Extinction rate of a population with double branching, hopping and pair annihilation

Each site of an infinite chain is empty (0) or holds a particle (1). Strings of adjacent sites change as follows:
1 → 0 at rate 1
010 → 111 at rate 1
10 → 01 and 01 → 10 at rate 0.75 each
11 → 00 at rate 1.5
Bound the gap α above the empty state: the supremum of the rates at which the mean particle number decays exponentially from every finite start.

Bounds are rounded outwards (lower ones down, upper ones up). The percentage width comes from the printed bounds.

Let [w] count the occurrences of a pattern w, with * for any site, and let a prime denote the expected rate of change. Empty sites can be eliminated, as in [10] = [1] − [11]. Then
[1]′ = [1] − 7[11] + 2[111]
[11]′ = 2[1] − 9[11] + 3.5[1*1] − 3[111] − [1*11] − [11*1] + 2[1111]
[1*1]′ = [1] − 0.5[11] − 5[1*1] − 2[111] + 3.5[1**1] − 2.5[1*11] − 2.5[11*1] − [1**11] + [1*111] − [11**1] + [111*1]
[111]′ = [1] − 2[11] + 2[1*1] − 8.5[111] + 0.75[1*11] + 0.75[11*1] − 3[1111] − 2[11*11] + 2[11111]

Lower bounds. These equations need not close. It is enough to find a combination F, at least a multiple of the particle number, with F′ ≤ −γF in every finite configuration; then α ≥ γ.
- F = [1] has F′ = [1] − 7[11] + 2[111]. On the configurations 1, 11, 101, 111, 1001, 1011, 1101, 1111, −F′/F is −1.00, 2.50, −1.00, 3.00, −1.00, 1.33, 1.33, 3.25. In general −F′ + F = 5[11] + 2[011] ≥ 0, which does not show decay.
- F = 5[1] − 3[11] = 2[1] + 3[01] has F′ = −[1] − 8[11] − 10.5[1*1] + 19[111] + 3[1*11] + 3[11*1] − 6[1111]. On the configurations 1, 11, 101, 111, 1001, 1011, 1101, 1111, −F′/F is 0.20, 1.43, 1.25, 1.17, 0.20, 1.54, 1.54, 1.00. In general −F′ − 0.2F = 0.1[11] + 5.5[011] + 7.5[101] + 3[0011] + 3[0101] ≥ 0, so α ≥ 0.2.
- F = 50[1] − 46[11] − 8[1*1] + 22[111] = 18[1] + 10[01] + 8[001] + 14[010] has F′ = −28[1] + 24[11] − 77[1*1] + 67[111] − 28[1**1] + 82.5[1*11] + 82.5[11*1] − 158[1111] + 8[1**11] − 8[1*111] + 8[11**1] − 44[11*11] − 8[111*1] + 44[11111]. On the configurations 1, 11, 101, 111, 1001, 1011, 1101, 1111, −F′/F is 0.56, 0.59, 1.45, 0.64, 0.84, 0.86, 0.86, 0.90. In general −F′ − 0.56F = 1.76[11] + 0.48[101] + 2.16[111] + 26.5[0101] + 12[1001] + 26.5[1010] + 21[1111] + 8[01001] + 28[01010] + 8[10010] ≥ 0, so α ≥ 0.56.

Upper bounds. Ending the process once its particles span more than 3 sites only speeds the decay. The shapes 1, 11, 101, 111 then have the generator G = [[−2,0,0,1], [2,−5,1.5,0], [2,1.5,−7,0], [3,2,1,−7.5]]. The vector f = (34, 25, 18, 27) has −Gf = (41, 30, 20.5, 32.5) ≤ 1.21f, so α ≤ 1.21. Widths 2, 4, 6, 9, 12 with f optimized give 2.01, 0.981, 0.811, 0.741, 0.7247 (the last in 4 s).

An F with F′ ≥ −γF likewise gives α ≤ γ. Linear programs over the patterns up to each length, verified in integers, give:
length | α ≥ | α ≤ | seconds
1 | fails (≈ −1.0) | 4.00 | 0.1
2 | 0.205 | 2.11 | 0.1
3 | 0.577 | 1.46 | 0.2
4 | 0.661 | 1.10 | 0.2
5 | 0.698 | 0.912 | 0.3
6 | 0.711 | 0.823 | 0.6
8 | 0.7187 | 0.753 | 13

So 0.7187 ≤ α ≤ 0.7247, a width of 0.83% of the upper bound. Of the lengths tried, 2 is the first to prove exponential extinction.